Barta bounds for the 6gφ level of ON¹⁴⁺ at R = 3

An electron in ℝ³ has H = −½Δ − 8/r_A − 7/r_B in atomic units, with A and B fixed 3 apart. With ξ = (r_A+r_B)/3 and η = (r_B−r_A)/3, 6gφ is ρ³e^(3iφ)f(ξ)g(η), in cylindrical ρ and φ, where f has one node and g has one node. We enclose its energy E without any integral.

Bounds are rounded outwards (lower ones down, upper ones up). Gaps come from the printed bounds.

For E = −(2/9)p², 2r_Ar_B(H−E) acts on fg as the sum of
X = −(ξ²−1)∂² − 8ξ∂ + p²(ξ²−1) − 45ξ and Y = −(1−η²)∂² + 8η∂ + p²(1−η²) − 3η.
X's second eigenvalue α and Y's second β grow with p and cancel at 6gφ, so α + β ≥ 0 at some p proves E ≥ −(2/9)p². Barta's inequality, applied between the nodes, keeps them within the ranges of Xf/f and Yg/g for trial functions with the right numbers of nodes. These ratios have poles unless Xf and Yg vanish at the nodes.

From below, take p = 3.465, t = (ξ−1)/(ξ+1) in [0,1), and f = (ξ+1)^(2.5) e^(−3.465ξ)h(t). Then Xf/f has the term (6.93×6.5 − 45)ξ ≥ 0.045, and the rest is −27.325 − 13.75t − [t(1−t)²h″ + (4 − 10.86t − 7t²)h′]/h. Put h = (t−0.315)exp(∫v dt) with v ≈ 0.3906, which makes Xf vanish at 0.315. That makes the rest
−16.1891 − 1.3439t + 2.2583t² − 0.1526t³,
whose turning and end values are −16.1891 at t = 0, −16.3933 at 0.31 and −15.4273 at 1. Adding the ξ term's 0.045, α ≥ −16.349.
Put g = (η−0.11)exp(∫v dη) with v = ℓ + (η−0.11)(1.13), where ℓ ≈ 0.4454 has the least degree that makes Yg vanish at 0.11. Then Yg/g = 12.0062 − 3η − 12.0062η² − (1−η²)(1.2331 + 0.7257η + 1.2769η²) + 8η(0.3211 + 1.13η) − (−5.8380 − 0.8908η − 2.26η²), the last bracket coming from differentiating the factor (η−0.11). That is
16.6111 − 0.2662η − 0.7500η² + 0.7257η³ + 1.2769η⁴,
whose turning and end values are 16.6785 at η = −1, 16.4860 at −0.73, 16.6324 at −0.16, 16.4578 at 0.46 and 17.5975 at 1. So β ≥ 16.457, α + β ≥ 0.108, and E ≥ −(2/9)(3.465)² ≥ −2.669. Here and below, coefficients are shown rounded, but each step and value uses the exact ones.

From above, take p = 3.41, and f = (ξ+1)^(2.59) e^(−3.41ξ)h(t). Then Xf/f has the term (6.82×6.59 − 45)ξ ≤ −0.0562, and the rest is −28.024 − 14.478t − [t(1−t)²h″ + (4 − 10.46t − 7.18t²)h′]/h. Put h = (t−0.322)exp(∫v dt) with v ≈ 0.380, which makes Xf vanish at 0.322. That makes the rest
−17.122 − 2.189t + 2.259t² − 0.145t³,
whose turning and end values are −17.122 at t = 0, −17.671 at 0.51 and −17.197 at 1. Adding the ξ term's −0.0562, α ≤ −17.17.
Put g = (η−0.09)exp(∫v dη) with v = ℓ + (η−0.09)(1.06), where ℓ ≈ 0.363 has the least degree that makes Yg vanish at 0.09. Then Yg/g = 11.628 − 3η − 11.628η² − (1−η²)(1.132 + 0.567η + 1.124η²) + 8η(0.268 + 1.06η) − (−5.945 − 0.726η − 2.12η²)
= 16.442 − 0.701η − 1.020η² + 0.567η³ + 1.124η⁴,
whose turning and end values are 16.679 at η = −1, 16.508 at −0.71, 16.555 at −0.33, 15.911 at 0.66 and 16.412 at 1. So β ≤ 16.68, α + β ≤ −0.49, and E ≤ −(2/9)(3.41)² ≤ −2.584.

At p = 3.465, α's floor −16.349 becomes −22.81 with the node 0.315 at 0.305 and −18.61 with the node 0.315 at 0.325. At p = 3.465, β's floor 16.457 becomes 15.57 with the node 0.11 at 0.06, 15.12 with the node 0.11 at 0.16 and 6.64 without the coefficient 1.13. Without (ξ+1)^(2.5), Xf/f would fall like −17.28ξ and give no bound.

Tuning p, the nodes and the polynomials in the two exponents, of the listed degrees in t and η, gives these bounds on E. It starts from a fit to the finite-difference results below. The slack is how far the floors lie under α and β at the true p.
degrees | lower | upper | gap/(−E) | slack under α, β | time
1, 1 | −3.24 | −2.47 | 29% | 0.05, 8 | 90 ms
1, 2 | −2.660 | −2.621 | 1.5% | 0.05, 0.09 | 80 ms
2, 3 | −2.655 | −2.641 | 0.53% | 0.009, 0.04 | 90 ms
2, 4 | −2.6530 | −2.6516 | 0.053% | 0.009, 0.009 | 90 ms
3, 5 | −2.65222 | −2.65188 | 0.013% | 7×10⁻⁵, 0.004 | 0.1 s
4, 7 | −2.652033 | −2.652020 | 0.00049% | 1×10⁻⁵, 6×10⁻⁵ | 0.2 s
5, 9 | −2.65202920 | −2.65202872 | 1.8×10⁻⁵% | <10⁻⁶, 5×10⁻⁶ | 0.2 s

Finite differences, uncertified, give E ≈ −2.65203 and α = −β ≈ −16.51, with f vanishing at t ≈ 0.316 and g vanishing at η ≈ 0.109.